Anticommuting sets for a cluster–Ising model on an infinite strip of fused hexagons

Each site has a spin ½ with Pauli matrices X, Y, Z, and a string is a product of these. H is the sum of h over all shifts of the site numbers by multiples of 4. Enclose the ground-state energy per cell, e₀, for
  (a) h = −2Z₃X₅Z₆Z₇ − 2Z₄Z₅X₆Z₈ − 2Z₁X₃Z₅ − 2Z₂X₄Z₆ + X₁X₂ + X₁X₃ + X₂X₄ + X₃X₅ + X₄X₆
  (b) h = −Z₃X₅Z₆Z₇ − Z₄Z₅X₆Z₈ − Z₁X₃Z₅ − Z₂X₄Z₆ − Y₁Y₂ − Y₁Y₃ − Y₂Y₄ − Y₃Y₅ − Y₄Y₆

Bounds are rounded outwards (lower ones down, upper ones up). Percentages come from the rounded numbers as printed.

(a) Giving each term its own lowest eigenvalue, e₀ ≥ −13. After averaging the state over shifts, a string and its shifts have the same mean. These terms anticommute:
  Z₃X₅Z₆Z₇ with X₁X₃, X₃X₅, X₄X₆, X₅X₆, X₅X₇, X₆X₈, X₇X₉
  Z₄Z₅X₆Z₈ with X₂X₄, X₃X₅, X₄X₆, X₅X₆, X₅X₇, X₆X₈, X₈X₁₀
  Z₁X₃Z₅ with X₁X₂, X₁X₃, X₃X₅, X₅X₆, X₅X₇
  Z₂X₄Z₆ with X₁X₂, X₂X₄, X₄X₆, X₅X₆, X₆X₈
  X₃X₅ with Z₅X₇Z₉
  X₄X₆ with Z₆X₈Z₁₀
A sum Σ aP of mutually anticommuting strings squares to Σ a², so it is at least −√(Σ a²). Splitting the terms into such groups,
  X₁X₃ − 2Z₁X₃Z₅ ≥ −√(1 + 4) = −√5
  X₃X₅ − 2Z₄Z₅X₆Z₈ ≥ −√(1 + 4) = −√5
  X₄X₆ − 2Z₂X₄Z₆ ≥ −√(1 + 4) = −√5
  −2Z₃X₅Z₆Z₇ + X₆X₈ ≥ −√(4 + 1) = −√5
  X₁X₂ ≥ −1
and e₀ ≥ −1 − 4√5 ≥ −9.9443.

Putting a = ⟨P⟩ gives Σ⟨P⟩² ≤ 1 on any such set. These inequalities can be added with weights, even where the sets overlap. The weighted sets
  3 × {Z₁X₃Z₅, X₁X₂}
  2 × {Z₁X₃Z₅, X₃X₅}
  1 × {Z₂X₄Z₆, X₁X₂}
  4 × {Z₂X₄Z₆, X₄X₆}
  4 × {Z₃X₅Z₆Z₇, X₁X₃}
  1 × {Z₃X₅Z₆Z₇, X₃X₅}
  4 × {Z₄Z₅X₆Z₈, X₂X₄}
  1 × {Z₄Z₅X₆Z₈, X₃X₅}
add up to 5⟨Z₃X₅Z₆Z₇⟩² + 5⟨Z₄Z₅X₆Z₈⟩² + 5⟨Z₁X₃Z₅⟩² + 5⟨Z₂X₄Z₆⟩² + 4⟨X₁X₂⟩² + 4⟨X₁X₃⟩² + 4⟨X₂X₄⟩² + 4⟨X₃X₅⟩² + 4⟨X₄X₆⟩² ≤ 20. By Cauchy–Schwarz, with each squared coupling divided by its coefficient in that sum,
  ⟨h⟩² ≤ 20·(4/5 + 4/5 + 4/5 + 4/5 + 1/4 + 1/4 + 1/4 + 1/4 + 1/4) = 89,
so e₀ ≥ −√89 ≥ −9.4340.

For an upper bound, take the uniform mixture with Z₁X₃Z₅ = Z₂X₄Z₆ = Z₃X₅Z₆Z₇ = Z₄Z₅X₆Z₈ = 1, repeated every four sites. Only products of the fixed strings have nonzero means, so ⟨X₁X₂⟩ = ⟨X₁X₃⟩ = ⟨X₂X₄⟩ = ⟨X₃X₅⟩ = ⟨X₄X₆⟩ = 0. This gives ⟨h⟩ = −2 − 2 − 2 − 2 = −8.

Hence −9.4340 ≤ e₀ ≤ −8, a gap of 18% of the trial energy's depth below the spectrum's mean (at 0). A ring of 12 sites gives −8.250 (uncertified).

(b) Term by term, e₀ ≥ −9. These terms anticommute:
  Z₃X₅Z₆Z₇ with Y₁Y₃, Y₄Y₆, Y₆Y₈, Y₇Y₉
  Z₄Z₅X₆Z₈ with Y₂Y₄, Y₃Y₅, Y₅Y₇, Y₈Y₁₀
  Z₁X₃Z₅ with Y₁Y₂, Y₅Y₆, Y₅Y₇
  Z₂X₄Z₆ with Y₁Y₂, Y₅Y₆, Y₆Y₈
  Y₃Y₅ with Z₅X₇Z₉
  Y₄Y₆ with Z₆X₈Z₁₀
Grouping the terms,
  −Y₁Y₃ − Z₃X₅Z₆Z₇ ≥ −√(1 + 1) = −√2
  −Y₂Y₄ − Z₄Z₅X₆Z₈ ≥ −√(1 + 1) = −√2
  −Y₃Y₅ − Z₅X₇Z₉ ≥ −√(1 + 1) = −√2
  −Y₄Y₆ − Z₆X₈Z₁₀ ≥ −√(1 + 1) = −√2
  −Y₁Y₂ ≥ −1
and e₀ ≥ −1 − 4√2 ≥ −6.6569.

The weighted sets
  2 × {Z₁X₃Z₅, Y₁Y₂}
  2 × {Z₂X₄Z₆, Y₁Y₂}
  1 × {Z₃X₅Z₆Z₇, Y₁Y₃}
  4 × {Z₃X₅Z₆Z₇, Y₄Y₆}
  3 × {Z₁X₃Z₅, Y₅Y₇}
  1 × {Z₄Z₅X₆Z₈, Y₂Y₄}
  4 × {Z₄Z₅X₆Z₈, Y₃Y₅}
  3 × {Z₂X₄Z₆, Y₆Y₈}
add up to 5⟨Z₃X₅Z₆Z₇⟩² + 5⟨Z₄Z₅X₆Z₈⟩² + 5⟨Z₁X₃Z₅⟩² + 5⟨Z₂X₄Z₆⟩² + 4⟨Y₁Y₂⟩² + 4⟨Y₁Y₃⟩² + 4⟨Y₂Y₄⟩² + 4⟨Y₃Y₅⟩² + 4⟨Y₄Y₆⟩² ≤ 20. By Cauchy–Schwarz,
  ⟨h⟩² ≤ 20·(1/5 + 1/5 + 1/5 + 1/5 + 1/4 + 1/4 + 1/4 + 1/4 + 1/4) = 41,
so e₀ ≥ −√41 ≥ −6.4032.

For an upper bound, start from the uniform mixture with Y₁Y₂ = Y₁Y₃ = Y₂Y₄ = Y₃Y₅ = 1, repeated every four sites. With c = cos θ and s = sin θ, U = exp(iθG/2) has U†PU = cP + i·sPG if P anticommutes with G. Apply U, with all its repeats, in turn for
  G = Z₂X₄X₆Y₈, c₁ = 24/25, s₁ = −7/25
  G = Y₃X₅X₇Z₉, c₂ = 24/25, s₂ = −7/25
  G = Y₂X₄Z₅X₆Z₈, c₃ = 40/41, s₃ = −9/41
Only products of the fixed strings have nonzero means in the starting state, so ⟨Z₃X₅Z₆Z₇⟩ = 0, ⟨Z₄Z₅X₆Z₈⟩ = −c₁s₃ = 216/1025, ⟨Z₁X₃Z₅⟩ = −s₂ = 7/25, ⟨Z₂X₄Z₆⟩ = −s₁c₃ = 56/205, ⟨Y₁Y₂⟩ = c₁²c₂² = 331776/390625, ⟨Y₁Y₃⟩ = ⟨Y₃Y₅⟩ = c₂c₃ = 192/205, ⟨Y₂Y₄⟩ = ⟨Y₄Y₆⟩ = c₁c₃ = 192/205. This gives ⟨h⟩ = −216/1025 − 7/25 − 56/205 − 331776/390625 − 192/205 − 192/205 − 192/205 − 192/205 ≤ −5.3595.

Hence −6.4032 ≤ e₀ ≤ −5.3595, a gap of 19% of the trial energy's depth below the spectrum's mean (at 0). A ring of 12 sites gives −5.534.